Do the charges −1, −1 and 0.95 bind at masses 1, 1 and ∞?

In the 3D continuum (ħ = 1), three particles with masses 1, 1 and ∞ and charges −1, −1 and 0.95 have
H = p₁²/2 + p₂²/2 + 1/r₁₂ − 0.95/r₁₃ − 0.95/r₂₃.
E is the bottom of the spectrum, with particle 3 fixed, with no exchange symmetry imposed.

Final and intermediate bounds are rounded outwards (lower ones down, upper ones up), with their coefficients rounded in the safe direction and the limit on ε down. Percentages come from the printed numbers.

1. The threshold. The atom 13 has reduced mass 1 and energy −0.45125, so binding means E < −0.45125. Far away, particle 2 feels 1/(20r), so any binding has to come from short distances.

2. One exponential. Any state's mean energy bounds E from above. Put r₁₂ = x + y, r₁₃ = x + z, r₂₃ = y + z, with volume r₁₂r₁₃r₂₃ dx dy dz. For the weight exp(−αx − βy − γz), let Π = αβγ. In units of 1/Π³, the overlap (the integral of 1) is 2(α + β + γ)(αβ + αγ + βγ) − 4Π, and the integral of 1/r₁₂ is 2α²β² + (α + β + γ)Π. By parts, ψ = e^(−F) has ⟨p²⟩ = ⟨∇²F⟩/2. Between two exponentials with exponents a, b and a′, b′ at a particle, its p² gives (a + b)(a′ + b′) − (ab′ + a′b)(1 − cos θ), with θ the angle there, and the integral of 1 − cos θ₁ is 4α²(β + γ). Take ψ = exp(−r₁₃/2 − 13r₂₃/2).
ψ² has (α, β, γ) = (1, 13, 14), Π = 182 and overlap 2·28·209 − 4·182 = 10976. 1/r₁₂ gives 2·13² + 5096 = 5434, 1/r₁₃ gives 2·14² + 5096 = 5488 and 1/r₂₃ gives 2·182² + 5096 = 71344.
Then p₁² gives (1/2)·5488 = 2744 and p₂² gives (13/2)·71344 = 463736. The kinetic energy is (1/2)·2744 + (1/2)·463736 = 233240 and the net attraction is −5434 + 0.95·5488 + 0.95·71344 = 67556.4.
Multiplying the exponents by λ gives ⟨H⟩ ≤ 21.25λ² − 6.15491λ. At λ ≈ 0.1448, E ≤ −6.15491²/(4·21.25) ≤ −0.44568. That is 1.2% above −0.45125.

3. Two exponentials. Take ψ = φ + χ, with φ = exp(r₁₂ − 7r₁₃ − 3r₂₃) and χ = exp(r₁₂ − 3r₁₃ − 7r₂₃).
φ² has (α, β, γ) = (12, 4, 20), Π = 960 and overlap 2·36·368 − 4·960 = 22656. 1/r₁₂ gives 2·48² + 34560 = 39168, 1/r₁₃ gives 2·240² + 34560 = 149760 and 1/r₂₃ gives 2·80² + 34560 = 47360.
Then p₁² gives −39168 + 7·149760 = 1009152 and p₂² gives −39168 + 3·47360 = 102912. The kinetic energy is (1/2)·1009152 + (1/2)·102912 = 556032 and the net attraction is −39168 + 0.95·149760 + 0.95·47360 = 148096.
φχ has (α, β, γ) = (8, 8, 20), Π = 1280 and overlap 2·36·384 − 4·1280 = 22528. 1/r₁₂ gives 2·64² + 46080 = 54272, 1/r₁₃ gives 2·160² + 46080 = 97280 and 1/r₂₃ gives 2·160² + 46080 = 97280. The three 1 − cos θ give 7168, 7168 and 25600.
Then p₁² gives 12·22528 + 10·7168 = 342016 and p₂² gives 12·22528 + 10·7168 = 342016. The kinetic energy is (1/2)·342016 + (1/2)·342016 = 342016 and the net attraction is −54272 + 0.95·97280 + 0.95·97280 = 130560.
χ² mirrors φ², so φχ counts with the relative weight (3/4)³ = 27/64. The sums are about 32160 for the norm, 700320 for the kinetic energy and 203176 for the attraction.
Multiplying the exponents by λ gives ⟨H⟩ ≤ 21.7762λ² − 6.31766λ. At λ ≈ 0.1451, E ≤ −6.31766²/(4·21.7762) ≤ −0.45821.

4. Bazley's lower bound. Without 1/r₁₂ the ground state is exp(−0.95r₁₃ − 0.95r₂₃), at −0.45125 − 0.45125 = −0.9025, and the next level is 0.3384375 higher. The bare ground state has ⟨r₁₂⟩ = 35/(16·0.95) = 175/76, so by Cauchy–Schwarz 1/r₁₂ is at least 1/(175/76) times its projector. That lifts this one state and leaves the next level where it is.
E ≥ −0.9025 + min(1/(175/76), 0.3384375) = −361/640 ≥ −0.56407.

Result: −0.56407 ≤ E ≤ −0.45821. The system is bound by at least 0.45821 − 0.45125 = 0.00696, or about 1.5% of the atom's binding energy, which step 2's state missed. A large basis gives −0.46212 (uncertified), so the proof finds about 64% of the binding.
Step 3's state has ⟨1/r₁₂⟩ ≤ 0.281, ⟨1/r₁₃⟩ ≈ 0.630 and ⟨1/r₂₃⟩ ≈ 0.630. So it stays below −0.45125 while the coefficient of 1/r₁₂ is under 1 + 0.00696/0.281 ≥ 1.024. Its symmetry also makes ⟨H⟩ the same for the inverse masses 1 ± ε, whose threshold is −0.45125/(1 − ε). Since 1 − 0.45125/0.45821 > 0.015, those bind for all ε ≤ 0.015.

Second case. Three particles with masses 1, 1 and ∞ and charges −1, −0.95 and 0.95 have
H = p₁²/2 + p₂²/2 + 0.95/r₁₂ − 0.95/r₁₃ − 0.9025/r₂₃.

1. The threshold. The atom 13 has reduced mass 1 and energy −0.45125 and the atom 23 has reduced mass 1 and energy −0.407253125, so binding means E < −0.45125. Far away, particle 2 feels 0.0475/r, so any binding has to come from short distances.

2. One exponential. Take ψ = exp(−13r₁₃/2 − r₂₃/2).
ψ² has (α, β, γ) = (13, 1, 14), Π = 182 and overlap 2·28·209 − 4·182 = 10976. 1/r₁₂ gives 2·13² + 5096 = 5434, 1/r₁₃ gives 2·182² + 5096 = 71344 and 1/r₂₃ gives 2·14² + 5096 = 5488.
Then p₁² gives (13/2)·71344 = 463736 and p₂² gives (1/2)·5488 = 2744. The kinetic energy is (1/2)·463736 + (1/2)·2744 = 233240 and the net attraction is −0.95·5434 + 0.95·71344 + 0.9025·5488 = 67567.42.
Multiplying the exponents by λ gives ⟨H⟩ ≤ 21.25λ² − 6.15592λ. At λ ≈ 0.1448, E ≤ −6.15592²/(4·21.25) ≤ −0.44582. That is 1.2% above −0.45125.

3. Two exponentials. Take ψ = φ + χ/2, with φ = exp(2r₁₂ − 5r₁₃ − 7r₂₃) and χ = exp(−7r₁₃ − r₂₃).
φ² has (α, β, γ) = (6, 10, 24), Π = 1440 and overlap 2·40·444 − 4·1440 = 29760. 1/r₁₂ gives 2·60² + 57600 = 64800, 1/r₁₃ gives 2·144² + 57600 = 99072 and 1/r₂₃ gives 2·240² + 57600 = 172800.
Then p₁² gives −2·64800 + 5·99072 = 365760 and p₂² gives −2·64800 + 7·172800 = 1080000. The kinetic energy is (1/2)·365760 + (1/2)·1080000 = 722880 and the net attraction is −0.95·64800 + 0.95·99072 + 0.9025·172800 = 188510.4.
φχ has (α, β, γ) = (10, 6, 20), Π = 1200 and overlap 2·36·380 − 4·1200 = 22560. 1/r₁₂ gives 2·60² + 43200 = 50400, 1/r₁₃ gives 2·200² + 43200 = 123200 and 1/r₂₃ gives 2·120² + 43200 = 72000. The three 1 − cos θ give 10400, 4320 and 25600.
Then p₁² gives 21·22560 + 14·10400 = 619360 and p₂² gives 5·22560 + 2·4320 = 121440. The kinetic energy is (1/2)·619360 + (1/2)·121440 = 370400 and the net attraction is −0.95·50400 + 0.95·123200 + 0.9025·72000 = 134140.
χ² has (α, β, γ) = (14, 2, 16), Π = 448 and overlap 2·32·284 − 4·448 = 16384. 1/r₁₂ gives 2·28² + 14336 = 15904, 1/r₁₃ gives 2·224² + 14336 = 114688 and 1/r₂₃ gives 2·32² + 14336 = 16384.
Then p₁² gives 7·114688 = 802816 and p₂² gives 16384. The kinetic energy is (1/2)·802816 + (1/2)·16384 = 409600 and the net attraction is −0.95·15904 + 0.95·114688 + 0.9025·16384 = 108631.36.
Relative to φ², the other two have the weights (6/5)³ = 1.728 and (1/4)·(45/14)³ ≈ 8.302205. The sums are about 204767.0 for the norm, 4763514 for the kinetic energy and 1322184 for the attraction.
Multiplying the exponents by λ gives ⟨H⟩ ≤ 23.2631λ² − 6.45701λ. At λ ≈ 0.1388, E ≤ −6.45701²/(4·23.2631) ≤ −0.44805.

4. Bazley's lower bound. Without 0.95/r₁₂ the ground state is exp(−0.95r₁₃ − 0.9025r₂₃), at −0.45125 − 0.407253125 = −0.858503125, and the next level is 0.30543984375 higher. The bare ground state has ⟨r₁₂⟩ = 3/1.9 + 3/1.805 − (3·0.95² + 7·0.95·0.9025 + 3·0.9025²)/(2·1.8525³) ≤ 2.364, so by Cauchy–Schwarz 0.95/r₁₂ is at least 0.95/2.364 times its projector.
E ≥ −0.858503125 + min(0.95/2.364, 0.30543984375) ≥ −0.55307.

Result: −0.55307 ≤ E ≤ −0.45125, the threshold itself. The trial states reach only −0.44805, so they fail to prove binding. Their failure doesn't prove its absence.